Bounds on the spin states of a linear bridge between two t₂g⁴ ions

The cluster has eight orbitals and 12 electrons, with model parameters in eV:
- ions A and B: orbitals xz, yz and xy at ε = −11.4, with xz and yz raised by 0.5; U = 5, J = 0.8
- ligand L: orbitals x and y at ε = −8; U = 4, J = 0.8
Each atom has Σ εᵢnᵢ + U Σ nᵢ↑nᵢ↓, plus Kanamori's (U − 5J/2)nᵢnⱼ − 2J Sᵢ·Sⱼ + J(c†ᵢ↑c†ᵢ↓cⱼ↓cⱼ↑ + h.c.) for each pair of its orbitals. The hopping −t Σσ (c†ᵢσ cⱼσ + h.c.) has t = 0.4 for A(xz)–L(x), A(yz)–L(y), B(xz)–L(x) and B(yz)–L(y).

E(S) is this finite model's lowest energy with total spin S, measured from −66 eV, the rounded minimum without hopping. Which spin is lowest, and how much of the Hilbert space does a proof need?

Bounds are rounded outwards (lower ones down, upper ones up, after a tiny safety margin that can shift even round values). Unless stated otherwise, differences and percentages come from the printed numbers, and those marked ≤ are rounded up.

Write n(s) for an atom with n electrons and spin s. The atomic multiplets used below are
- A and B: 3(1/2) at −23.143 and −21.257; 4(1) at −25; 4(0) at −23.4, −22.836 and −20.564; 5(1/2) at −21.5; 6(0) at −15.4
- L: 1(1/2) at −8; 2(1) at −14.4; 2(0) at −12.8 and −11.2; 3(1/2) at −16; 4(0) at −16

Sort the states of spin S into classes by the multiplet on each atom, merging classes that differ by a symmetry of the bond pattern. If a state's parts have lengths xₖ, then ⟨H⟩ ≥ Σ fₖxₖ² − 2Σ τₖₗxₖxₗ, where fₖ is class k's atomic energy and τₖₗ, for l < k, is the norm of the hopping between two classes. So this comparison matrix's lowest eigenvalue bounds E(S) from below. H also conserves the parity of the electron count in each of {A(xz), L(x), B(xz)}, {A(yz), L(y), B(yz)}, A(xy) and B(xy), so each parity sector can have its own matrix, and E(S) is at least the least of their bounds. Numerically a lowest state lies in (even, even, even, even) for S = 0, 1 and 2. There the matrix has 30 classes for S = 0, 17 classes for S = 1 and four classes for S = 2, of which the table lists the main ones.

class | A L B | f | τ to earlier rows, S = 0 | τ to earlier rows, S = 1 | τ to earlier rows, S = 2 | x² at the bound, S = 0 | true weight
1 | 4(1) 4(0) 4(1) | 0 | – | – | – | 0.950 | 0.950
2 | 4(1) 4(0) 4(0) | 1.6 | no such state | – | no such state | – | –
3 | 5(1/2) 3(1/2) 4(1) | 3.5 | 0.800 to 1 | 0.800 to 1, 0.566 to 2 | 0.800 to 1 | 0.049 | 0.049
4 | 5(1/2) 3(1/2) 4(0) | 5.1 | – | 0.566 to 2 | no such state | 0.00003 | 0.00001
5 | 5(1/2) 4(0) 3(1/2) | 5.357 | 0.428 to 3, 0.350 to 4 | 0.428 to 3, 0.350 to 4 | no such state | 0.0003 | 0.0003
6 | 5(1/2) 3(1/2) 4(0) | 5.664 | 0.313 to 5 | 0.313 to 5 | no such state | <10⁻⁵ | <10⁻⁵
7 | 5(1/2) 4(0) 3(1/2) | 7.243 | 0.237 to 3, 0.194 to 4, 0.135 to 6 | 0.237 to 3, 0.194 to 4, 0.135 to 6 | no such state | 0.00005 | 0.00005
8 | 5(1/2) 3(1/2) 4(0) | 7.936 | 0.0240 to 5, 0.351 to 7 | 0.0240 to 5, 0.351 to 7 | no such state | <10⁻⁵ | <10⁻⁵
9 | 5(1/2) 2(1) 5(1/2) | 8.6 | 0.283 to 3, 0.693 to 4, 0.361 to 6, 0.331 to 8 | 0.490 to 3, 0.566 to 4, 0.295 to 6, 0.270 to 8 | 0.566 to 3 | 0.00006 | 0.00006
10 | 5(1/2) 2(0) 5(1/2) | 10.2 | 0.693 to 3, 0.566 to 4, 0.295 to 6, 0.270 to 8 | 0.693 to 3, 0.566 to 4, 0.295 to 6, 0.270 to 8 | no such state | 0.0002 | 0.0002
11 | 6(0) 2(1) 4(1) | 11.2 | 0.566 to 3 | 0.566 to 3 | 0.566 to 3 | 0.0001 | 0.0001
12 | 5(1/2) 2(0) 5(1/2) | 11.8 | 0.490 to 3, 0.400 to 4, 0.209 to 6, 0.191 to 8 | 0.490 to 3, 0.400 to 4, 0.209 to 6, 0.191 to 8 | no such state | 0.00009 | 0.00008
13 | 6(0) 2(0) 4(1) | 12.8 | no such state | 0.566 to 3 | no such state | – | –
14 | 6(0) 1(1/2) 5(1/2) | 21.1 | 0.693 to 9, 0.566 to 10, 0.693 to 11, 0.400 to 12 | 0.566 to 9, 0.566 to 10, 0.566 to 11, 0.400 to 12, 0.400 to 13 | no such state | <10⁻⁵ | <10⁻⁵
the rest | … | … | … | … | … | <0.0001 | <0.0001

With their entries unrounded, the whole matrices' lowest eigenvalues are at least −0.18120, −0.19350 and −0.17716. Next, keep all states below a cut in f. Alone they give an upper bound. Keeping their coupling to the rest, whose own block is replaced by floors from its comparison matrix, gives a lower bound. For S = 0 the cuts keep 5, 9, 142, 210 and 295 of 336 states. The last row is a verified diagonalization, and the others took 1.2 s in all.

method | E(0) | E(1) | E(2)
classes by charge alone | ≥ −0.1870 | ≥ −0.1882 | ≥ −0.1837
classes by multiplet | ≥ −0.1812 | ≥ −0.2011 | ≥ −0.1772
classes by multiplet and parity | ≥ −0.1812 | ≥ −0.1935 | ≥ −0.1772
cut at 1 eV | [−0.182, 0.001] | [−0.194, 0.001] | [−0.178, 0.001]
cut at 3 eV | [−0.182, 0.001] | [−0.194, 0.001] | [−0.178, 0.001]
cut at 6 eV | [−0.1811, −0.1757] | [−0.1838, −0.1752] | [−0.1772, −0.1741]
cut at 10 eV | [−0.1811, −0.1765] | [−0.1798, −0.1762] | [−0.1772, −0.1758]
cut at 16 eV | [−0.1811, −0.1810] | [−0.1798, −0.1797] | [−0.1772, −0.1771]
all states | [−0.18109, −0.18108] | [−0.17978, −0.17977] | [−0.17716, −0.17715]

For S = 0 the multiplet bound in the sector shown misses the last row's upper end by 0.00012 eV, or 0.066% of |E(0)|, which measures the gain from hopping. Making the true state's couplings between classes all negative accounts for 31% of the unrounded slack; that part is interference around loops of classes. Finer classes needn't help: for S = 1, splitting the charge classes by multiplet lowers the bound. The ground state is a singlet, and the triplet is 1.30 to 1.32 meV higher. Given its upper bound, the rows down to the cut at 10 eV already exclude the other spins shown. Comparing the bounds by multiplet and parity with each other would wrongly favour S = 1. Successive intervals from S = 0 are in the ratio 1 : 2.00, where a Heisenberg coupling gives 1 : 2 and pure double exchange gives equal ones.

With every hopping scaled, the bound by multiplet and parity and a numerical eigenvector give these brackets.

factor | E(0) | E(1) | E(2) | width/|E(0)|
0.25 | [−0.01143, −0.01142] | [−0.01148, −0.01141] | [−0.01141, −0.01140] | ≤0.09%
0.5 | [−0.04561, −0.04559] | [−0.04640, −0.04551] | [−0.04534, −0.04533] | ≤0.05%
1.5 | [−0.4042, −0.4029] | [−0.463, −0.396] | [−0.38478, −0.38477] | 0.32%
2 | [−0.7139, −0.7064] | [−0.874, −0.688] | [−0.65496, −0.65495] | 1.1%